Bound states of a waveguide link with two leads

· · · · · · ↑
· · · · A B C
· D · E F · ·
G H I J K → ·
· L M · · · ·
· N O · · · ·
P Q · · · · ·

The lettered columns are 2, 2, 2, 3, 2, 3 and 3 wide, and the rows, from the top, 2, 3, 3, 3, 3 and 2 high. Each arrow continues its row or column to infinity. With hard walls, bound the eigenvalues λₙ of −∇² below the continuum.

Bounds are rounded outwards (lower ones down, upper ones up). Gaps and binding energies come from the printed numbers.

The leads are 3 wide, so the continuum's edge is π²/9 = 1.096623. Hersch's method gives each shared border its own number p, and adds p∫ψ² over that border to the energy on one side and −p∫ψ² on the other, which changes nothing in total. Each piece then separates into intervals with these Robin coefficients at their ends (∞ at walls), and λ₁ is at least the lowest piece's level. The table gives each interval's two coefficients and its ground state, with rounded constants and coordinates measured within the piece, and adds up the exact levels, each rounded down.

piece | x ends: ground state | y ends: ground state | level ≥
A | (∞, 1.4): sin(1.21x) | (−1.03, ∞): sinh(0.992(2−y)) | 1.473 − 0.984 = 0.489
B | (−1.4, 0.85): cosh(1.40(3−x) + 0.70) | (∞, ∞): sin(πy/2) | −1.961 + 2.467 = 0.506
C | (−0.85, ∞): sinh(0.839(3−x)) | (∞, 0.78): sin(1.09y) | −0.704 + 1.198 = 0.494
D | (∞, ∞): sin(πx/2) | (−1.4, ∞): sinh(1.40(3−y)) | 2.467 − 1.959 = 0.508
E | (∞, 0.18): sin(0.618x) | (−0.22, ∞): sin(0.325(3−y)) | 0.382 + 0.105 = 0.487
F | (−0.18, ∞): sin(0.650(2−x)) | (−0.15, 1.03): sin(0.269(3−y) + 0.26) | 0.423 + 0.072 = 0.495
G | (∞, −0.85): sinh(0.777x) | (∞, ∞): sin(πy/3) | −0.605 + 1.096 = 0.491
H | (0.85, −0.08): sin(0.453x + 0.49) | (0.22, 1.4): sin(0.533(3−y) + 0.36) | 0.205 + 0.283 = 0.488
I | (0.08, −0.11): cosh(0.156x + 0.57) | (0.47, ∞): sin(0.717(3−y)) | −0.025 + 0.514 = 0.489
J | (0.11, 0.17): cos(0.294x − 0.36) | (∞, 0.22): sin(0.635y) | 0.086 + 0.402 = 0.488
K | (−0.17, 0.78): sin(0.348(2−x) + 0.42) | (∞, 0.15): sin(0.605y) | 0.121 + 0.365 = 0.486
L | (∞, −0.11): sin(0.708x) | (0.48, −0.22): sinh(0.123y + 0.26) | 0.501 − 0.016 = 0.485
M | (0.11, ∞): sin(0.850(2−x)) | (0.36, −0.47): cosh(0.478y + 0.98) | 0.722 − 0.229 = 0.493
N | (∞, 0.09): sin(0.839x) | (1.03, −0.48): sinh(0.457y + 0.48) | 0.703 − 0.209 = 0.494
O | (−0.09, ∞): sin(0.724(2−x)) | (∞, −0.36): sinh(0.165y) | 0.523 − 0.028 = 0.495
P | (∞, −1.41): sinh(1.40x) | (∞, ∞): sin(πy/2) | −1.959 + 2.467 = 0.508
Q | (1.41, ∞): sin(1.22(2−x)) | (∞, −1.03): sinh(0.992y) | 1.476 − 0.984 = 0.492

The leads at C and K, with p = −0.78, have π²/9 − 0.78² ≥ 0.488. So λ₁ ≥ 0.485.

Cutting off a lead 1.5 widths down with a Robin wall of coefficient κ leaves a tail that costs at least its threshold minus κ². So λₙ is at least the smaller of that and the cut region's n-th level, which finite elements bound by Lehmann–Goerisch. The same functions, with tails that decay at the rate κ, give upper bounds. Binding is the edge minus the upper bound.

n | κ | lower | upper | binding/edge | gap/binding
1 | 0.7321 | 0.560388 | 0.560405 | 48.9% | 0.0032%
2 | 0.6672 | 0.651241 | 0.651249 | 40.6% | 0.0018%
3 | 0.4135 | 0.925582 | 0.925594 | 15.6% | 0.0070%

Neumann cuts at the arrows' tails leave level 4 at or above 1.202, so exactly three levels lie below the edge. The maps give the trial probabilities in percent (uncertified), with the sign of ψ, or ± where both signs matter.

n = 1, with 1% in the leads:
 ·  ·  ·  · <1 <1 <1
 · <1  · 22 10  ·  ·
<1  5  8 33 15  ·  ·
 ·  3  3  ·  ·  ·  ·
 · <1 <1  ·  ·  ·  ·
<1 <1  ·  ·  ·  ·  ·

n = 2, with under 1% in the leads:
  ·   ·   ·   ·  <1  <1  <1
  ·  <1   ·  −6  −4   ·   ·
 +2 +20 +15  −5  −5   ·   ·
  · +18 +18   ·   ·   ·   ·
  ·  +4  +3   ·   ·   ·   ·
 <1  <1   ·   ·   ·   ·   ·

n = 3, with under 1% in the leads:
  ·   ·   ·   ·  <1  <1  <1
  ·  <1   ·  +1  +1   ·   ·
 −2 −15 −11  ±2  +1   ·   ·
  · +13 +12   ·   ·   ·   ·
  · +22 +20   ·   ·   ·   ·
 <1  <1   ·   ·   ·   ·   ·